A particle in a convex heptagon

The vertices are A(0, 0), B(3, 0), C(7, 1), D(8, 2), E(7, 4), F(4, 5) and G(0, 1). Bound the lowest eigenvalue λ of the continuum −∇² with hard walls.

Bounds are rounded outwards (lower ones down, upper ones up), and mean energies are rounded up. Gaps and errors come from the printed bounds.

Each side has a linear function d that vanishes on it, and a point's distance from it is d/|∇d|.

side | function | length | value at (9/2, 5/2) | length/distance
AB | d₁ = y | 3 | 5/2 | 6/5
BC | d₂ = 4y + 3 − x | √17 | 17/2 | 2
CD | d₃ = y + 6 − x | √2 | 4 | 1/2
DE | d₄ = 18 − 2x − y | √5 | 13/2 | 10/13
EF | d₅ = 19 − x − 3y | √10 | 7 | 10/7
FG | d₆ = x + 1 − y | 4√2 | 3 | 8/3
GA | d₇ = x | 1 | 9/2 | 2/9

The area is S = 25, the perimeter P = 20.593, and the last column adds up to Q = 8.7867. As 4d₂ + 3d₅ + 7d₆ = 76, the inradius is R ≤ 76/(4√17 + 3√10 + 7√2) ≤ 2.119. With j = 2.4048255… the first zero of J₀, the classical inequalities for convex regions give:

name | inequality | bound
Hersch | λ ≥ (π/2R)² | 0.5495
Makai | λ ≥ (πP/4S)² | 0.4185
Faber–Krahn | λ ≥ πj²/S | 0.7267
Pólya–Szegő | λ ≤ j²Q/2S | 1.017
Pólya | λ ≤ (πP/2S)² | 1.675

Next, |∇ψ|² = (1/5)(∂xψ + 2∂yψ)² + (1/5)(2∂xψ − ∂yψ)². The longest chords in these directions are (5/2)×(1, 2) (between F and (3/2, 0)) and (7/3)×(2, −1) (between D and (10/3, 13/3)). On a chord t×v, the squared derivative along v costs at least π²/t², so λ ≥ π²(4/125 + 9/245) ≥ 0.6783.

Barta's bound is the infimum of −∇²φ/φ for a positive φ. With φ = d₁^0.4 d₂^0.6 d₃^0.4 d₄^0.5 d₅^0.6 d₆^0.7 d₇^0.4 that ratio is

0.24/d₁² + 4.08/d₂² + 0.48/d₃² + 1.25/d₄² + 2.4/d₅² + 0.42/d₆² + 0.24/d₇² − 1.92/(d₁d₂) − 0.32/(d₁d₃) + 0.4/(d₁d₄) + 1.44/(d₁d₅) + 0.56/(d₁d₆) − 2.4/(d₂d₃) + 1.2/(d₂d₄) + 7.92/(d₂d₅) + 4.2/(d₂d₆) + 0.48/(d₂d₇) − 0.4/(d₃d₄) + 0.96/(d₃d₅) + 1.12/(d₃d₆) + 0.32/(d₃d₇) − 3/(d₄d₅) + 0.7/(d₄d₆) + 0.8/(d₄d₇) − 1.68/(d₅d₆) + 0.48/(d₅d₇) − 0.56/(d₆d₇).

Exact Bernstein coefficients on 16 triangles show it to be at least 0.601. At (4.6, 2.4), where d = (2.4, 8, 3.8, 6.4, 7.2, 3.2, 4.6), it is 0.6030. This bound is below Faber–Krahn's.

Crouzeix–Raviart elements prove λ₂ ≥ 1.70, so Temple's bound is mean − variance/(1.70 − mean). The trial states are d₁d₂d₃d₄d₅d₆d₇ times a polynomial. The mean energy and variance below belong to the polynomial that is best for Temple, and Rayleigh's upper bound has its own.

degree | terms | mean | variance | Temple | Rayleigh | gap/Rayleigh | time
0 | 1 | 1.074 | 0.547 | 0.200 | 1.074 | 81% | 10 ms
1 | 3 | 1.0217 | 0.4099 | 0.4173 | 0.9759 | 57% | 10 ms
2 | 6 | 0.9991 | 0.38663 | 0.4474 | 0.9381 | 52% | 10 ms
4 | 15 | 0.9817 | 0.29415 | 0.5721 | 0.9163 | 38% | 20 ms
6 | 28 | 0.9672 | 0.20865 | 0.6824 | 0.9110 | 25% | 40 ms
8 | 45 | 0.9616 | 0.1607 | 0.7439 | 0.9094 | 18% | 60 ms

Lehmann–Goerisch with 816 quintic finite-element functions gives 0.9080014 ≤ λ ≤ 0.9080025. Measured from the latter, Temple's error at degree 8 is about 120 times Rayleigh's. At B, with 166.0°, ψ grows as r^1.08, but these polynomials as r².